Ground-state bootstrap of coupled anharmonic modes

On the whole of ℝ², with ħ = 1, H = 0.125p_x² + 0.5p_y² + V and
  V = 0.5x² + 0.5x⁴ − y² + 0.1y⁴ + 0.1x²y².
Bound the ground energy E₀ on both sides.

Bounds, including derived ones, are rounded outwards (lower ones down, upper ones up). Widths and growth factors come from the printed numbers, and keep two significant digits.

The ground state is invariant under y → −y and x → −x. The partial derivatives of V are
  V_x = 2x³ + 0.2xy² + x
  V_y = 0.2x²y + 0.4y³ − 2y
Stationarity, ⟨[H, O]⟩ = 0, gives
  O = xp_x: ⟨p_x²⟩ = 8⟨x⁴⟩ + 0.8⟨x²y²⟩ + 4⟨x²⟩
  O = yp_y: ⟨p_y²⟩ = 0.2⟨x²y²⟩ + 0.4⟨y⁴⟩ − 2⟨y²⟩
So E₀ = ⟨ε⟩, with ε = 1.5x⁴ + 0.3x²y² + 0.3y⁴ + x² − 2y².

Every state has ⟨O†O⟩ ≥ 0, and the ground state also has ⟨O†[H, O]⟩ ≥ 0, as O cannot lower its energy. For O = ∂_x + W, with a polynomial W, these are ⟨P⟩ ≥ 0 and ⟨N⟩ ≥ 0, where
  P = 4xV_x + W² − W_x, N = ½V_xx − 2WV_x + 0.125W_x² + 0.5W_y², and likewise in the other variables, with their own ⟨p²⟩ from above as the first term of P.

From below:
  O = ∂_x + 3.1x: P₁ = 8x⁴ + 0.8x²y² + 13.61x² − 3.1
  O = ∂_y + 0.1y: P₂ = 0.2x²y² + 0.4y⁴ − 1.99y² − 0.1
  ε − 0.125P₁ − 0.5P₂ = 0.5x⁴ + 0.1x²y² + 0.1y⁴ − 0.70125x² − 1.005y² + 0.4375
This equals −2.15 + vᵀGv, where the positive pivots of G's Gaussian elimination show that it is a sum of squares:
  v = (y², x², 1), G = [0.1, 0.05, −0.5025; 0.05, 0.5, −0.350625; −0.5025, −0.350625, 2.5875], pivots ≈ 0.10, 0.48, 0.042
Hence E₀ ≥ −2.15.

From above:
  O = ∂_x + 3.4x: N₃ = −13.6x⁴ − 1.36x²y² − 3.8x² + 0.1y² + 1.945
  O = ∂_y + 0.5y: N₄ = −0.2x²y² − 0.4y⁴ + 0.1x² + 2.6y² − 0.875
  −ε − 0.2N₃ − 0.8N₄ = 1.22x⁴ + 0.132x²y² + 0.02y⁴ − 0.32x² − 0.1y² + 0.311
This equals 0.16 + vᵀGv:
  v = (y², x², 1), G = [0.02, 0.066, −0.05; 0.066, 1.22, −0.16; −0.05, −0.16, 0.151], pivots ≈ 0.020, 1.0, 0.026
Hence E₀ ≤ −0.16.

From below:
  O = ∂_x + 1.31x + 0.994x³ + 0.302xy²: P₅ = 0.988036x⁶ + 0.600376x⁴y² + 0.091204x²y⁴ + 10.60428x⁴ + 1.59124x²y² + 2.7341x² − 0.302y² − 1.31
  O = ∂_x + 2.69x + 1.17x³ + 0.032xy²: N₆ = −4.68x⁶ − 0.596x⁴y² − 0.0128x²y⁴ − 11.5599875x⁴ − 1.109872x²y² + 0.000128y⁴ − 0.019525x² + 0.12152y² + 1.4045125
  O = ∂_y − 0.932y + 0.044x²y + 0.188y³: P₇ = 0.001936x⁴y² + 0.016544x²y⁴ + 0.035344y⁶ + 0.117984x²y² + 0.049568y⁴ − 0.044x² − 1.695376y² + 0.932
  O = ∂_y + 0.336y + 0.06x²y + 0.11y³: N₈ = −0.024x⁴y² − 0.092x²y⁴ − 0.088y⁶ + 0.0018x⁴ + 0.1272x²y² + 0.22565y⁴ + 0.12016x² + 2.05488y² − 0.943552
  ε − 0.164P₅ − 0.0498N₆ − 2P₇ − 0.804N₈ = 0.071026096x⁶ − 0.053356864x⁴y² + 0.026559984x²y⁴ + 0.000064y⁶ + 0.3351382575x⁴ − 0.2439285344x²y² + 0.0194350256y⁴ + 0.543971305x² − 0.217895216y² − 0.9604889145
This equals −1.57 + Σ vᵀGv:
  v = (y², x², 1), G = [0.0201290256, 0.0130357328, −0.109997608; 0.0130357328, 0.0871382575, −0.0765143475; −0.109997608, −0.0765143475, 0.6095110855], pivots ≈ 0.020, 0.079, 0.0081
  v = (xy², x³, x), G = [0.026559984, −0.026678432, −0.135; −0.026678432, 0.071026096, 0.124; −0.135, 0.124, 0.697], pivots ≈ 0.027, 0.044, 0.0078
  v = (y³, y), G = [0.000064, −0.000347; −0.000347, 0.0021], pivots ≈ 6.4×10⁻⁵, 2.2×10⁻⁴
Hence E₀ ≥ −1.57.

Give weight 1 to x and y and weight 2 to each momentum. Both conditions, for all O up to a total weight, and stationarity, for products of two such O, form a semidefinite program in the moments. Its least and greatest ⟨H⟩ bound E₀, and its duals are checked exactly. The width between the bounds is relative to the zero-point energy, E₀ − min V ≈ 1.32.

constraints | free moments | lower | upper | width | seconds
⟨V⟩ with position moments only | 5 | −2.5001 | none | — | 0.02
weight 2, without ⟨O†[H, O]⟩ ≥ 0 | 5 | −2.11 | none | — | 0.03
weight 2 (8 operators) | 5 | −2.11 | −0.35 | 1.3 | 0.07
weight 3 (16 operators) | 10 | −1.30 | −0.40 | 0.68 | 0.1
weight 4 (30 operators) | 16 | −1.1937 | −0.88 | 0.24 | 0.2
weight 5 (50 operators) | 25 | −1.18584 | −1.163 | 0.017 | 0.3
weight 6 (80 operators) | 35 | −1.185049 | −1.1767 | 0.0063 | 0.9
weight 7 (120 operators) | 49 | −1.1849762 | −1.1835 | 0.0011 | 3
weight 8 (175 operators) | 64 | −1.18497251 | −1.1849696 | 2.2×10⁻⁶ | 13

Trial states give E₀ ≤ −1.18436 (Hartree product) and E₀ ≤ −1.18497242 (44 oscillator states a variable). The bootstrap's upper bound passes the first at weight 8.

With constraints left out at weight 7, each bound's distance from the opposite end of the best interval, [−1.18497251, −1.18497242], grows by the factor in brackets:

restriction | lower | upper
no O above weight 2 mixes variables | −1.18553 (×150) | −1.174 (×7.5)
⟨O†O⟩ only without momenta | −1.1849766 (×1.1) | −1.1777 (×4.9)
⟨O†O⟩ only to weight 6 | −1.1849766 (×1.1) | −1.1791 (×4.0)
no O of weight 7 acts on x | −1.1849767 (×1.1) | −1.1770 (×5.4)
no O of weight 7 acts on y | −1.185049 (×20) | −1.1768 (×5.6)

The same constraints bound other means. The further columns are uncertified.

mean of | certified at weight 7 | a loose optimum at weight 2, without ⟨O†[H, O]⟩ ≥ 0 | Hartree product state
x² | [0.15205, 0.15212] | 0.16 | 0.15
y² | [4.271, 4.284] | 4.94 | 4.27
x²y² | [0.6377, 0.6394] | 0.81 | 0.65
x⁴ | [0.06649, 0.06655] | 0.027 | 0.066
p_x² | [1.65105, 1.65169] | 1.52 | 1.65

O = y − 0.05y³ has zero mean, ⟨O[H, O]⟩ ≤ 0.1186 and ⟨O²⟩ ≥ 2.3284, so E₁ − E₀ ≤ 0.051 (diagonalization gives 0.017). The variance of x is at least 0.152, so the dipole sum rule makes its polarizability at least 16 × 0.152² ≥ 0.369. The harmonic approximation min V + ½Σω, with min V ≈ −2.5 and ω ≈ 0.707, 2, gives −1.1465, which is provably too high.